Stretching zero-point energy of methylketene

Consider the 7 bonds of methylketene (SMILES CC=C=O), leaving out all other motion: 1 is C–C (1.512 Å, a = 1.73 Å⁻¹); 2 is C–C (1.319 Å, a = 1.95 Å⁻¹); 3 is C–O (1.168 Å, a = 2.29 Å⁻¹); 4 and 5 are C–H (1.103 Å, a = 1.96 Å⁻¹); 6 is C–H (1.100 Å, a = 1.93 Å⁻¹); 7 is C–H (1.095 Å, a = 1.91 Å⁻¹). With Δrᵢ a bond's extension and aᵢ its Morse parameter, let xᵢ = aᵢΔrᵢ ∈ ℝ, pᵢ = −i∂/∂xᵢ and yᵢ = 1 − exp(−xᵢ). Wilson's kinetic matrix and B3LYP/def2-SVP force constants, rounded and without couplings under 0.4%, give symmetric matrices g and f. In cm⁻¹, H = p·gp + y·fy, with

p·gp = 8.409p₁² + 10.68p₂² + 12.89p₃² + 69.65(p₄² + p₅²) + 67.54p₆² + 66.15p₇² − 5.369p₁p₂ − 3.443(p₁p₄ + p₁p₅) − 3.455p₁p₆ − 4.674p₁p₇ − 12.55p₂p₃ − 4.466p₂p₇ − 3.249p₄p₅ − 3.208(p₄p₆ + p₅p₆),
y·fy = 40150y₁² + 65400y₂² + 79110y₃² + 34030(y₄² + y₅²) + 36060y₆² + 38370y₇² + 3542y₁y₂ + 457.4y₁y₃ + 1951(y₁y₄ + y₁y₅) + 807.3y₁y₆ + 1235y₁y₇ + 8037y₂y₃ + 1380y₂y₇ − 809.1y₃y₇ + 585y₄y₅ + 331.6(y₄y₆ + y₅y₆).

Bound its lowest eigenvalue E. All claims are about this model, not about experiment.

Bounds, including any figure marked "at least", are rounded outwards (lower ones down, upper ones up); within lower bounds, ε and d·η/2 are rounded up, and the bonds' energies down. The percentages below come from the printed numbers.

Uncoupled, each bond would be a Morse oscillator with energy √(gᵢᵢfᵢᵢ) − gᵢᵢ/4, in all 578.950 + 833.076 + 1006.593 + 2·1522.129 + 1543.721 + 1576.628 = 8583.226. Since |2gᵢⱼpᵢpⱼ| ≤ ε(gᵢᵢpᵢ² + gⱼⱼpⱼ²) for ε = |gᵢⱼ|/√(gᵢᵢgⱼⱼ), and likewise for f, paying for the cross terms leaves the shares (0.399, 0.096, 0.465, 0.88, 0.88, 0.879, 0.815) of the gᵢᵢ and (0.879, 0.895, 0.931, 0.959, 0.959, 0.979, 0.962) of the fᵢᵢ. So E ≥ 343.27 + 244.71 + 662.92 + 2·1398.97 + 1432.86 + 1397.19 = 6878.89, and with one quantum in bond 2 the next level is at least 7366.79.

Completing a square with any vector field F(x) gives p·gp ≥ div F − F·g⁻¹F. Take F = N(y − η) for a matrix N with diagonal d, so that div F = Σdᵢ(1 − yᵢ), and put η = f⁻¹d/2. What remains is a quadratic form, and

E ≥ tr N − d·η/2 whenever f − Nᵀg⁻¹N ⪰ 0.

For N = diag(337.7, 407, 658.1, 1471.9, 1471.9, 1483.5, 1456.9) that matrix has the pivots 24300, 39200, 21600, 2570, 2330, 1950, 6.61, and E ≥ 7287 − 62.51. The choice N = √(gf) makes the matrix vanish. Its trace is half the sum of the harmonic frequencies 982.8, 1371.9, 2253.2, 3033.3, 3101.4, 3141.0, 3188.3, which before their rounding is at least 8535.91. It has d = (562.03, 775.97, 969.52, 1538.62, 1538.62, 1559.87, 1591.30) and η = (0.00513, 0.00521, 0.00595, 0.0222, 0.0222, 0.0214, 0.0206), whose unrounded values give d·η/2 ≤ 73.53.

From above, take the product of exp(−bᵢ(1 − mᵢ)xᵢ + bᵢyᵢ), with b = (69.1, 78.25, 78.34, 22.1, 22.1, 23.11, 24.08) and means ⟨y⟩ = m = (0.00534, 0.00565, 0.00619, 0.0222, 0.0222, 0.0214, 0.0206). Its energy is 4255.11 (kinetic) + 4255.72 (variances) + 74.36 (m·fm). Ritz's method multiplies it by polynomials in y. Each distance below is to the best opposite bound, 8462.38 or 8462.74, relative to the anharmonic correction 73.53.

method | bound | distance | time
N diagonal | ≥ 7224.49 | 1680% | 40 ms
N on bonds that meet (27 entries) | ≥ 8432.2 | 42% | 60 ms
N full (49 entries) | ≥ 8462.38 | 0.49% | 20 ms
degree 0 (1 function) | ≤ 8585.2 | 167% | 40 ms
degree 2 (36 functions) | ≤ 8472.8 | 14% | 50 ms
degree 4 (330 functions) | ≤ 8463.7 | 1.8% | 70 ms
degree 6 (1716 functions) | ≤ 8462.83 | 0.61% | 100 ms
degree 8 (6435 functions) | ≤ 8462.74 | 0.49% | 300 ms

Temple's inequality cannot start, since 7366.79 is 1100 below the trial energy. So 8462.38 ≤ E ≤ 8462.74 for methylketene, and the uncoupled value is too high by at least 120.

Forcing some entries of N to zero, and maximizing its trace again, shows what the 5 kinds of pair with the largest |NᵢⱼNⱼᵢ| are worth; the loss is the fall in the lower bound. Couplings are relative to the geometric mean of the diagonal, and the correlation of the y's is the Ritz state's.

pairs | bonds | in g | in f | correlation | loss
(2,3) | C–C, C–O | −0.535 | 0.056 | −0.317 | 460
(1,2) | C–C, C–C | −0.283 | 0.035 | −0.174 | 170
(2,7) | C–C, C–H | −0.084 | 0.014 | −0.050 | 42
(1,7) | C–C, C–H | −0.099 | 0.016 | −0.053 | 76
(1,6) | C–C, C–H | −0.072 | 0.011 | −0.038 | 46

For other masses, recalculate the full N, and the Ritz value at degree 8 with b and m adapted to the new g. A deuteron on bond 4 makes g₄₄ = 37.55 and 8059.75 ≤ E ≤ 8060.11. A deuteron on bond 6 makes g₆₆ = 36.41 and 8054.02 ≤ E ≤ 8054.38. A deuteron on bond 7 makes g₇₇ = 35.66 and 8042.02 ≤ E ≤ 8042.39. In this model deuterium therefore prefers bond 7 (C–H), by at least 11 cm⁻¹.

Gaps and ratios use the printed bounds unless stated. Intermediate decimals and uncertified values are each rounded from full precision. The final lower bound is that of the full N, kept to eight decimals.